The muonic molecule ddμ with rounded masses: bounding the angular correlation from both sides by a moment bootstrap

Particles 1, 2 and 3 move with masses 18, 18 and 1 and charges 1, 1 and −1, and their centre of mass is at rest. The distances of 1 and 2 from 3 are a and b, and from each other u. Throughout, ∇² stands for Σ∇ᵢ²/mᵢ and ∇f·∇g for Σ∇ᵢf·∇ᵢg/mᵢ, summed over the moving particles. E is the ground-state energy. In units with ħ = 1, in which the Coulomb energy of unit charges at unit distance is 1,
  H = −∇²/2 + V, with V = −1/a − 1/b + 1/u.
Take it as known from a trial state that E ≤ −0.5317. The trial state's other means are not bounds, however. The task is to bound the angular correlation in the exact state, without a basis set.

The configurations are |a − b| ≤ u ≤ a + b. The cosines of the triangle's angles at 1, 2 and 3 are c₁ = (a² + u² − b²)/(2au), c₂ = (b² + u² − a²)/(2bu) and c = (a² + b² − u²)/(2ab). The lowest state is unique and has no nodes, so it is a function of a, b and u that is symmetric in a and b. With Δ = ∇²,
  |∇a|² = 19/18, |∇b|² = 19/18, |∇u|² = 1/9, ∇a·∇b = c, ∇a·∇u = c₁/18, ∇b·∇u = c₂/18, Δa = 19/(9a), Δb = 19/(9b), Δu = 2/(9u).
The quantity to bound is the mean of O = c. In the trial state, which comes from a large variational calculation, this mean is about 0.182 (computed).

Let ψ be the lowest state, ⟨X⟩ the mean of X with weight |ψ|², and g = ∇ ln ψ. For any function f, ⟨f(H − E)⟩ = 0, which after integrating by parts reads
  ⟨f|g|²/2 + f(V − E) − Δf/4⟩ = 0.
For any vector field Y, integrating by parts gives
  ⟨Y·g + div Y/2⟩ = 0,
where div(h∇v) = ∇h·∇v + hΔv. Here Y and ∇f must stay bounded near the charges, have no jumps, and grow at most like a power, so that no boundary term is left. The bootstrap keeps a few of these identities, forgets that they come from a wave function, and allows any probability distribution of the configuration and of g that satisfies them. The bound is the most extreme mean of any allowed distribution. An identity that this distribution already satisfies can't improve it alone. One that it violates may not either, if other distributions tie with it. To prove a bound, add the identities with multipliers, so that f and Y become sums, and κ multiplies the virial theorem, ⟨|g|²/2 − V′/2⟩ = 0, where V′ is the derivative of V with respect to a dilation, which multiplies each term by its degree in length. Completing the square in g gives
  ⟨f(V − E) − κV′/2 − Δf/4 + div Y/2 − |Y|²/(2(f + κ))⟩ ≤ 0, provided that f ≥ 0 and f + κ ≥ 0.
As f ≥ 0, this stays true with E raised to −0.5317. Call the function in these brackets U. Then if O + U ≥ C everywhere, ⟨O⟩ ≥ C, and if O − U ≤ C everywhere, ⟨O⟩ ≤ C. “Proved” means that this was verified rigorously for all configurations by Bernstein subdivision. Proved bounds are rounded outwards. Limits are for ε → 0⁺, and a vanishing probability can still add to a mean that is large there. The distributions are rounded, so they meet even the kept identities only to within about 3% of their terms.

Each round scans a list of 25 simple identities for single additions, taking each f with its matching Y. It also looks for groups, by adding all the identities up to some degree and, if they gain, dropping the least useful in turn. It sets aside additions that gain too little, are numerically doubtful, or would bring more than 8 new identities or 18 in all. Of the rest it keeps the one with the largest estimate of ln(old gap/new gap)/(n + 1), even if another has a better bound. Here n is the number of identities added, and the gap is to the trial state's mean of O. Any other additions shown are picked afterwards, and only if their bounds are worse and don't nearly tie. The tests on the distributions also come afterwards, and play no part in the choice.

First the lower bound. Start with (1) and (2):
  (1) f = 1: ⟨|g|²⟩/2 − ⟨1/a⟩ − ⟨1/b⟩ + ⟨1/u⟩ − E = 0.
  (2) Y = ∇a + ∇b: ⟨∇a·g⟩ + ⟨∇b·g⟩ + 19⟨1/a⟩/18 + 19⟨1/b⟩/18 = 0.
With f = 1.11 and Y = 1.06∇a + 1.06∇b, ⟨O⟩ ≥ −0.5 is proved.

Round 1. Some of the candidate identities:
  (3) f = a + b: ⟨(a + b)|g|²⟩/2 − 19⟨1/a⟩/36 − 19⟨1/b⟩/36 − 2 − ⟨a/b⟩ + ⟨a/u⟩ − ⟨b/a⟩ + ⟨b/u⟩ − E⟨a + b⟩ = 0.
  (4) Y = a∇b + b∇a: ⟨b∇a·g⟩ + ⟨a∇b·g⟩ + 19⟨a/b⟩/18 + 19⟨b/a⟩/18 + ⟨c⟩ = 0.
  (5) f = u: ⟨u|g|²⟩/2 − ⟨1/u⟩/18 + 1 − ⟨u/a⟩ − ⟨u/b⟩ − E⟨u⟩ = 0.
  (6) Y = u∇a + u∇b: ⟨u∇a·g⟩ + ⟨u∇b·g⟩ + ⟨c₁ + c₂⟩/36 + 19⟨u/a⟩/18 + 19⟨u/b⟩/18 = 0.
  (7) Y = ∇u: ⟨∇u·g⟩ + ⟨1/u⟩/9 = 0.
  (8) The virial theorem, from ⟨[H, G]⟩ = 0 for the generator G of dilations: ⟨|g|²⟩/2 − ⟨1/a⟩/2 − ⟨1/b⟩/2 + ⟨1/u⟩/2 = 0.
Adding identities to those kept so far would give (computed):
  (3) and (4): ⟨O⟩ ≥ −0.15
  (5) and (6): no gain (meaning under about 1% of what is left to gain)
  (7): ⟨O⟩ ≥ −0.43
  (8): no gain
Keep (3) and (4). With f = 1.06 + 0.2a + 0.2b and Y = (1.15 + 0.2b)∇a + (1.15 + 0.2a)∇b, ⟨O⟩ ≥ −0.17 is proved.
The allowed distribution with the smallest ⟨O⟩ is about this one (computed), which no wave function has:
  probability 0.44 at a = 3.17, b = 1.01, u = 3.98 (138° apart as seen from 3), with g = −0.713∇a − 0.941∇b
  probability 0.36 at a = 6.59, b = 0.89, u = 5.7 (in line on the same side of 3), with g = −0.52∇a − 0.966∇b
  probability 0.2 at a = 2.65, b = 1.15, u = 3.8 (in line on opposite sides of 3), with g = −0.758∇a − 0.923∇b

Round 2. Some of the candidate identities, tested on this distribution with E = −0.5317:
  (5) as above.
    Here the left side is 2.79 − 0.01 + 1.00 − 1.15 − 4.70 + 2.43 ≈ 0.36.
  (9) Y = a∇a + b∇b: ⟨a∇a·g⟩ + ⟨b∇b·g⟩ + 19/6 = 0.
    Here the left side is −3.60 − 0.75 + 3.17 ≈ −1.18.
  (8) as above.
    Here the left side is 0.524 − 0.134 − 0.507 + 0.113 ≈ −0.004.
  (6) as above.
    Here the left side is −3.11 − 4.13 + 0.03 + 1.21 + 4.96 ≈ −1.04.
Adding identities to those kept so far would give (computed):
  (8): no gain
  (5), (6) and (9): ⟨O⟩ ≥ −0.07
Keep (5), (6) and (9). Leaving one of them out would give, for example (computed):
  (5) and (9) alone: ⟨O⟩ ≥ −0.14
  (5) and (6) alone: ⟨O⟩ ≥ −0.14
With f = 1.18 + 0.0008a + 0.0008b + 0.4u and Y = (1.2 − 0.2a + 0.2b + 0.2u)∇a + (1.2 + 0.2a − 0.2b + 0.2u)∇b, ⟨O⟩ ≥ −0.08 is proved.
One more round was tried, but did not end in a better proved bound.

Now the upper bound. Start with (1) and (2).
These alone give nothing beyond the range of O itself (computed).

Round 1. Some of the candidate identities:
  (10) Y = u∇u: ⟨u∇u·g⟩ + 1/6 = 0.
Adding identities to those kept so far would give (computed):
  (3), (4), (5), (6), (9) and (10): ⟨O⟩ ≤ 0.59
  (7): no gain
  (5) and (6): no gain
Keep (3), (4), (5), (6), (9) and (10). Leaving one of them out would give, for example (computed):
  (3), (5), (6), (9) and (10) alone: no gain
  (3), (4), (5), (6) and (10) alone: no gain
With f = 0.08 + 1.26u and Y = (0.2 − 0.6a + 0.6b + 0.6u)∇a + (0.2 + 0.6a − 0.6b + 0.6u)∇b + 0.7u∇u, ⟨O⟩ ≤ 0.6 is proved.

Round 2. Some of the candidate identities:
  (11) f = a² + b²: ⟨(a² + b²)|g|²⟩/2 − 19/6 − ⟨a²/b⟩ + ⟨a²/u⟩ − ⟨a⟩ − ⟨b²/a⟩ + ⟨b²/u⟩ − ⟨b⟩ − E⟨a² + b²⟩ = 0.
  (12) Y = a²∇b + b²∇a: ⟨b²∇a·g⟩ + ⟨a²∇b·g⟩ + 19⟨a²/b⟩/18 + 19⟨b²/a⟩/18 + ⟨ac⟩ + ⟨bc⟩ = 0.
  (13) Y = a²∇a + b²∇b: ⟨a²∇a·g⟩ + ⟨b²∇b·g⟩ + 19⟨a⟩/9 + 19⟨b⟩/9 = 0.
Adding identities to those kept so far would give (computed):
  (8): no gain
  (7): no gain
  (11), (12) and (13): ⟨O⟩ ≤ 0.42
Keep (11), (12) and (13). With f = 0.06 + 0.06a + 0.06b + 0.54u + 0.1371a² + 0.1371b² and Y = (0.1 − 0.08a + 0.5b + 0.08u + 0.008a² + 0.13b²)∇a + (0.1 + 0.5a − 0.08b + 0.08u + 0.13a² + 0.008b²)∇b + 0.8u∇u, ⟨O⟩ ≤ 0.43 is proved.
The allowed distribution with the largest ⟨O⟩ is about this one (computed), which no wave function has:
  probability 0.589 at a = 2.58, b = 1.49, u = 1.86 (45° apart as seen from 3), with g = −0.447∇a − 0.912∇b − 0.589∇u
  probability 0.35 at a = 1.26, b = 0.46, u = 1.26 (79° apart as seen from 3), with g = −0.34∇a − 0.919∇b − 0.925∇u
  probability 0.061 at a = 3, b = 0.3, u = 3.3 (in line on opposite sides of 3), with g = −0.11∇a − 0.916∇b − 0.803∇u
  probability 0.6ε⁴ at a = 1/ε² + 1/ε, b = 1/ε, u = 1/ε² (both far away, in line on the same side of 3), with g = −0.058∇a − 0.948∇b
  probability 0.064ε³ at a = 1/ε + ε, b = ε, u = 1/ε (particle 2 at 3, particle 1 far away, in line on the same side of 3), with g = −0.058∇a − 0.948∇b
  probability 0.018ε² at a = ε + ε², b = ε², u = ε (both at 3, in line on the same side of 3), with g = −1.67∇a − 1.67∇b

Round 3. Some of the candidate identities, tested on this distribution with E = −0.5317:
  (14) Y = u²∇a + u²∇b: ⟨u²∇a·g⟩ + ⟨u²∇b·g⟩ + 19⟨u²/a⟩/18 + 19⟨u²/b⟩/18 + ⟨u(c₁ + c₂)⟩/18 = 0.
    Here the left side is −2.75 − 4.40 + 1.53 + 5.12 + 0.09 ≈ −0.41.
  (7) as above.
    Here the left side is −0.0996 + 0.0681 ≈ −0.0315.
  (15) Y = a∇u + b∇u: ⟨(a + b)∇u·g⟩ + ⟨c₁ + c₂⟩/36 + ⟨a/u⟩/9 + ⟨b/u⟩/9 = 0.
    Here the left side is −0.292 + 0.025 + 0.136 + 0.067 ≈ −0.064.
  (8) as above.
    Here the left side is 0.754 − 0.263 − 0.689 + 0.306 ≈ 0.108.
Adding identities to those kept so far would give (computed):
  (14): no gain
  (15): ⟨O⟩ ≤ 0.388
  (7), (8) and (15): ⟨O⟩ ≤ 0.333
  (7): ⟨O⟩ ≤ 0.396
  (8): ⟨O⟩ ≤ 0.388
Keep (7), (8) and (15). Leaving one of them out would give, for example (computed):
  (7) and (15) alone: ⟨O⟩ ≤ 0.373
  (7) and (8) alone: ⟨O⟩ ≤ 0.353
With f = 0.006 − 0.05a − 0.05b + 1.04u + 0.25332a² + 0.25332b², Y = (0.455 − 0.16a + 0.6b + 0.36u + 0.015a² + 0.24b²)∇a + (0.455 + 0.6a − 0.16b + 0.36u + 0.24a² + 0.015b²)∇b + (−3 − 1.3a − 1.3b + 4u)∇u and κ = 1, ⟨O⟩ ≤ 0.338 is proved.

Round 4. Some of the candidate identities:
  (16) f = ab: ⟨ab|g|²⟩/2 − 19⟨a/b⟩/36 − 19⟨b/a⟩/36 − ⟨a⟩ + ⟨ab/u⟩ − ⟨b⟩ − ⟨c⟩/2 − E⟨ab⟩ = 0.
  (17) f = u²: ⟨u²|g|²⟩/2 − 1/6 − ⟨u²/a⟩ − ⟨u²/b⟩ + ⟨u⟩ − E⟨u²⟩ = 0.
  (18) Y = ab∇a + ab∇b: ⟨ab∇a·g⟩ + ⟨ab∇b·g⟩ + ⟨a(19 + 6c)⟩/12 + ⟨b(19 + 6c)⟩/12 = 0.
  (19) Y = a²∇u + b²∇u: ⟨(a² + b²)∇u·g⟩ + ⟨a²/u⟩/9 + ⟨b²/u⟩/9 + ⟨ac₁⟩/18 + ⟨bc₂⟩/18 = 0.
  (20) Y = ab∇u: ⟨ab∇u·g⟩ + ⟨ab/u⟩/9 + ⟨ac₂⟩/36 + ⟨bc₁⟩/36 = 0.
Adding identities to those kept so far would give (computed):
  (14): no gain
  (14) and (17): ⟨O⟩ ≤ 0.316
  (16) and (18): ⟨O⟩ ≤ 0.289
  (19): ⟨O⟩ ≤ 0.330
  (20): ⟨O⟩ ≤ 0.321
Keep (16) and (18). Leaving one of them out would give, for example (computed):
  (16) alone: ⟨O⟩ ≤ 0.330
  (18) alone: no gain
With f = 0.373a + 0.373b + 0.716u + 0.242a² − 0.21ab + 0.242b², Y = (0.686 + 0.05a + 0.75b + 0.168u + 0.012a² − 0.11ab + 0.23b²)∇a + (0.686 + 0.75a + 0.05b + 0.168u + 0.23a² − 0.11ab + 0.012b²)∇b + (−3.4 − 1.3a − 1.3b + 4.3u)∇u and κ = 1, ⟨O⟩ ≤ 0.293 is proved.

Together, −0.08 ≤ ⟨O⟩ ≤ 0.293.